The Neumann gap of a polyomino of 24 squares

· · · · · · A · ·
· · · · · B C · ·
· · D E F G H I J
· · · K L M N O ·
P Q R S T U · · ·
· V · · W X · · ·

With ∂ψ/∂n = 0 on the boundary of these 24 unit squares, the continuum −∇² has λ₁ = 0. Bound λ₂. Refine the bounds with high-order elements.

Bounds are rounded outwards (lower ones down, upper ones up). Widths come from the printed bounds.

Let m be the mean of ψ on a square. Over adjacent pairs, Σ(m − m′)² ≤ ∫|∇ψ|², and the variance within the squares is at most ∫|∇ψ|²/π². Adding the variances between and within them gives 1/λ₂ ≤ 1/a + 1/π², where a is the gap of the squares' graph Laplacian.

Dropping CH, EK, FL, HN, IO, ST, TU and WX leaves a tree. Join every pair of squares by its path. By Cauchy–Schwarz, 24/a is at most the largest total length of the paths through one link.

link | smaller side | sizes | each side's summed distances to it | total length
LM | KLPQRSTVW | 9, 15 | 23, 34 | 9×15 + 15×23 + 9×34 = 786
GM | ABCDEFGHIJ | 10, 14 | 18, 38 | 10×14 + 14×18 + 10×38 = 772
KL | KPQRSV | 6, 18 | 14, 52 | 6×18 + 18×14 + 6×52 = 672
KS | PQRSV | 5, 19 | 9, 70 | 5×19 + 19×9 + 5×70 = 616
RS | PQRV | 4, 20 | 5, 89 | 4×20 + 20×5 + 4×89 = 536
QR | PQV | 3, 21 | 2, 109 | 3×21 + 21×2 + 3×109 = 432
BG | ABC | 3, 21 | 3, 64 | 3×21 + 21×3 + 3×64 = 318
FG | DEF | 3, 21 | 3, 64 | 3×21 + 21×3 + 3×64 = 318
GH | HIJ | 3, 21 | 3, 64 | 3×21 + 21×3 + 3×64 = 318
BC | AC | 2, 22 | 1, 85 | 2×22 + 22×1 + 2×85 = 236
EF | DE | 2, 22 | 1, 85 | 2×22 + 22×1 + 2×85 = 236
HI | IJ | 2, 22 | 1, 85 | 2×22 + 22×1 + 2×85 = 236
LT | TW | 2, 22 | 1, 69 | 2×22 + 22×1 + 2×69 = 204
MN | NO | 2, 22 | 1, 63 | 2×22 + 22×1 + 2×63 = 192
MU | UX | 2, 22 | 1, 63 | 2×22 + 22×1 + 2×63 = 192
PQ | P | 1, 23 | 0, 131 | 23 + 131 = 154
QV | V | 1, 23 | 0, 131 | 23 + 131 = 154
AC | A | 1, 23 | 0, 107 | 23 + 107 = 130
DE | D | 1, 23 | 0, 107 | 23 + 107 = 130
IJ | J | 1, 23 | 0, 107 | 23 + 107 = 130
TW | W | 1, 23 | 0, 91 | 23 + 91 = 114
NO | O | 1, 23 | 0, 85 | 23 + 85 = 108
UX | X | 1, 23 | 0, 85 | 23 + 85 = 108

So a ≥ 4/131 and λ₂ ≥ 0.0304. The full Laplacian has the diagonal (1, 2, 3, 1, 3, 3, 4, 4, 3, 1, 3, 4, 4, 3, 2, 1, 3, 2, 3, 4, 3, 1, 2, 2). With 0.104 taken off it, the pivots are 0.896, 1.90, 1.25, 0.896, 1.78, 2.33, 2.72, 2.35, 2.47, 0.491, 2.17, 2.60, 2.72, 1.63, −0.118, 0.896, 1.78, 1.33, 2.17, 4.32, 4.11, 0.0021, 1.28, 0.221. Only O's is negative, so a > 0.104 and λ₂ ≥ 0.102. From above, try a bilinear ψ with these corner values:

  ·   ·   ·   ·   ·   ·  −9  −9   ·   ·
  ·   ·   ·   ·   ·  −7  −8  −9   ·   ·
  ·   ·   1   0  −1  −5  −7  −8 −10 −10
  ·   ·   0   1   0  −3  −6  −8  −9 −10
 22  21  16   7   2  −1  −4  −8  −9   ·
 22  20  17   9   2   0  −1   ·   ·   ·
  ·  20  20   ·   0   0   0   ·   ·   ·

Summed from A to X, ∫|∇ψ|² = (4 + 28 + 12 + 4 + 12 + 88 + 52 + 16 + 16 + 4 + 166 + 78 + 78 + 64 + 6 + 16 + 100 + 448 + 226 + 40 + 52 + 36 + 16 + 4)/6 = 261, ∫ψ² = (2758 + 1654 + 2310 + 10 + 6 + 226 + 1018 + 1900 + 2764 + 3424 + 304 + 48 + 480 + 1552 + 2604 + 16264 + 12370 + 5626 + 1012 + 40 + 106 + 13356 + 16 + 4)/36 = 5821/3 and ∫ψ = 3. Without its mean, ψ gives λ₂ ≤ 0.135. On triangles of diameter h, Crouzeix–Raviart elements with Liu's correction, and conforming linear ones, give these lower and upper bounds:

h | edges | lower | upper | width/upper | time
1 | 161 | 0.110 | 0.135 | 19% | 10 ms
1/2 | 610 | 0.1170 | 0.1263 | 7.4% | 20 ms
1/4 | 2372 | 0.1196 | 0.1233 | 3.0% | 50 ms
1/8 | 9352 | 0.1206 | 0.1222 | 1.3% | 0.4 s (also bounding λ₃ to λ₆)

The finest mesh also proves λ₃ ≥ ρ = 0.292. For a normalized trial state u of energy Λ < ρ and a field σ with div σ = −Λu and σ·n = 0 on the walls, let η² = ∫|σ − ∇u|². Lehmann–Goerisch gives 1/λ₂ ≤ 1/Λ + ρη²/(Λ²(ρ − Λ)).

degree | triangles | η² | lower | upper Λ | width/upper | time
2 | 96 | 0.00283 | 0.1186 | 0.1234 | 3.9% | 20 ms
3 | 336, graded | 3.7×10⁻⁵ | 0.121340 | 0.121404 | 0.053% | 50 ms
4 | 576, graded | 1.1×10⁻⁶ | 0.1213763 | 0.1213782 | 0.0016% | 0.1 s